From density inequalities to an energy bound: Po¹⁴⁺

The polonium ion Po¹⁴⁺ has 70 electrons and a fixed nucleus, with H = Σᵢ(−½∇ᵢ² − 84/rᵢ) + W (continuum, nonrelativistic, atomic units), where W sums 1/rᵢⱼ over 2415 pairs. A state with density ρ has kinetic energy T ≥ K∫ρ^(5/3) with K = 2.235 (Lieb–Thirring, with Frank, Hundertmark, Jex and Nam's constant), and ⟨W⟩ ≥ D(ρ) − C∫ρ^(4/3) with C = 1.68 (Lieb–Oxford), where D is the Hartree energy. Use them to bound Po¹⁴⁺'s lowest energy E.

Bounds are rounded outwards (lower ones down, upper ones up). Gaps and percentages come from the printed numbers.

The Hartree–Fock determinant [Xe] 4f¹⁴ 5d² ³F gives E ≤ −20615. It has T = 20616 against K∫ρ^(5/3) = 15316, and a repulsion 364 below its Hartree energy against the allowance C∫ρ^(4/3) = 796 (ρ spherically averaged). So Lieb–Thirring gives away 5300, or 26% of T, and Lieb–Oxford 432.

Without W, Lieb–Thirring gives E ≥ −1.471 × 84² × 70^(1/3) ≥ −42777, where the exact shells give −84²(2/2 + 8/8 + 18/18 + 32/32 + 10/50) ≥ −29636. To keep W, use D(ρ) ≥ ∫Vρ − D(σ), which drops D(ρ − σ) ≥ 0. Here σ is a sum of Gaussians of charges q and radii a, with the potential V = Σq erf(r/a)/r. Then E ≥ 70μ − D(σ) + ∫min[Kρ^(5/3) − Cρ^(4/3) − (84/r − V + μ)ρ], minimized over ρ at each point. With (q, a) = (1.4, 0.0082), (8.3, 0.039), (24.6, 0.13), (35.2, 0.37) and μ = −15, E ≥ −31502. That is still 1866 below the bare shells.

Instead, apply Lieb–Thirring only to a share ε of T, just to tame the concave term, and keep the rest exact. As f(ρ) = εKρ^(5/3) − Cρ^(4/3) ≥ −C²ρ/(4εK), that costs about εT + 70C²/(4εK) = 20616ε + 22.1/ε, which suggests ε ≈ 0.033. The full bound is best at ε = 0.032, which leaves 70 electrons in h = −0.484∇² − 84/r + V − C²/(0.128K), a shift of about 9.87. Then (q, a) = (1.2, 0.01), (5.2, 0.04), (15.1, 0.11), (32.8, 0.31), (15.7, 0.7) gives D(σ) ≤ 7548.09 (the unrounded sum of self-energies near 57.4, 270, 827, 1385, 140 and cross terms near 171, 185, 143, 30.4, 757, 616, 131, 1699, 378, 759) and, per electron, the lower bounds 1s² −3143.44, 2s² −544.51, 2p⁶ −524.55, 3s² −144.48, 3p⁶ −135.13, 3d¹⁰ −117.79, 4s² −46.75, 4p⁶ −42.68, 4d¹⁰ −35.20, 4f¹⁴ −25.10, 5s² −23.08, 5p⁶ −21.60, 5d² −19.06, so E ≥ −14067.70 − 7548.09 ≥ −21616.

A better line under f is a tangent to its convex envelope g, taken at the local value of σ: f(ρ) ≥ g(σ) + g′(σ)(ρ − σ). For ε = 0.046, g = f above ρ = (C/(2εK))³ = 545, where the determinant has about 19 electrons. Now h = −0.477∇² − 84/r + V + g′(σ), with (q, a) = (0.16, 0.0053), (1.2, 0.012), (5.2, 0.042), (15, 0.11), (33.5, 0.31), (15, 0.7). The tables give its terms at a few radii (adding V's parts as rounded), and then its filled levels beside the unscreened ones.

r | σ | V | g′(σ)
0.01 | 81900 | 16 + 91 + 137 + 153 + 122 + 24 = 543 | 226
0.03 | 9890 | 5 + 40 + 119 + 150 + 122 + 24 = 460 | 30.9
0.1 | 1120 | 2 + 12 + 52 + 120 + 118 + 24 = 328 | −4.78
0.3 | 86.9 | 0.5 + 4.0 + 17.3 + 50.0 + 92.6 + 22.8 = 187.2 | −6.86
1 | 1.03 | 0.2 + 1.2 + 5.2 + 15.0 + 33.5 + 14.3 = 69.4 | −6.86

subshell | electrons | −84²/(1.908n²) | determinant's orbital energy | level ≥
1s | 2 | −3698 | −3086 | −3025.49
2s | 2 | −925 | −537 | −529.25
2p | 6 | −925 | −518 | −512.08
3s | 2 | −411 | −139 | −139.55
3p | 6 | −411 | −130 | −131.17
3d | 10 | −411 | −113 | −115.27
4s | 2 | −231 | −40.6 | −43.17
4p | 6 | −231 | −36.4 | −39.35
4d | 10 | −231 | −28.5 | −32.17
4f | 14 | −231 | −17.9 | −22.22
5s | 2 | −148 | −14.7 | −19.97
5p | 6 | −148 | −13.0 | −18.56
5d | 2 | −148 | −10.4 | −16.08

With D(σ) ≤ 7625.80 (the unrounded sum of self-energies near 1.93, 47.9, 257, 816, 1444, 128 and cross terms near 16.5, 22.2, 24.6, 19.5, 3.87, 161, 184, 146, 29.0, 747, 628, 126, 1724, 358, 741) and ∫[σg′(σ) − g(σ)] ≤ 264.19, E ≥ −13539.46 − 7625.80 − 264.19 ≥ −21430. Other shares, with σ refitted, give:

ε | constant shift: E ≥ | tangent: E ≥ | gain
0.01 | −22670 | −22667 | 3
0.02 | −21774 | −21731 | 43
0.09 | −22505 | −21582 | 923
0.2 | −25430 | −22215 | 3215

Evaluating each step in the determinant splits the gap (uncertified):

step | constant, ε = 0.032 | tangent, ε = 0.046
Lieb–Oxford | 432 | 432
Lieb–Thirring on εT | 170 | 244
replacing f by a line | 385 | 128
D(ρ − σ) | 1 | 2
the rest (orbital relaxation, mesh and rounding) | 13 | 9

The pointwise, constant and tangent bounds miss the determinant by 53%, 4.9% and 4.0% of its energy. In the last, Lieb–Oxford causes 53% of the gap. The bound −21430 closes 91% of the bare shells' gap. Onsager's smearing, which needs no share of T, gives the best bound, E ≥ −20966. The pointwise, constant and tangent bounds took 0.5, 1 and 6 seconds, but the constant one started from the σ of Onsager's bound, which took 6.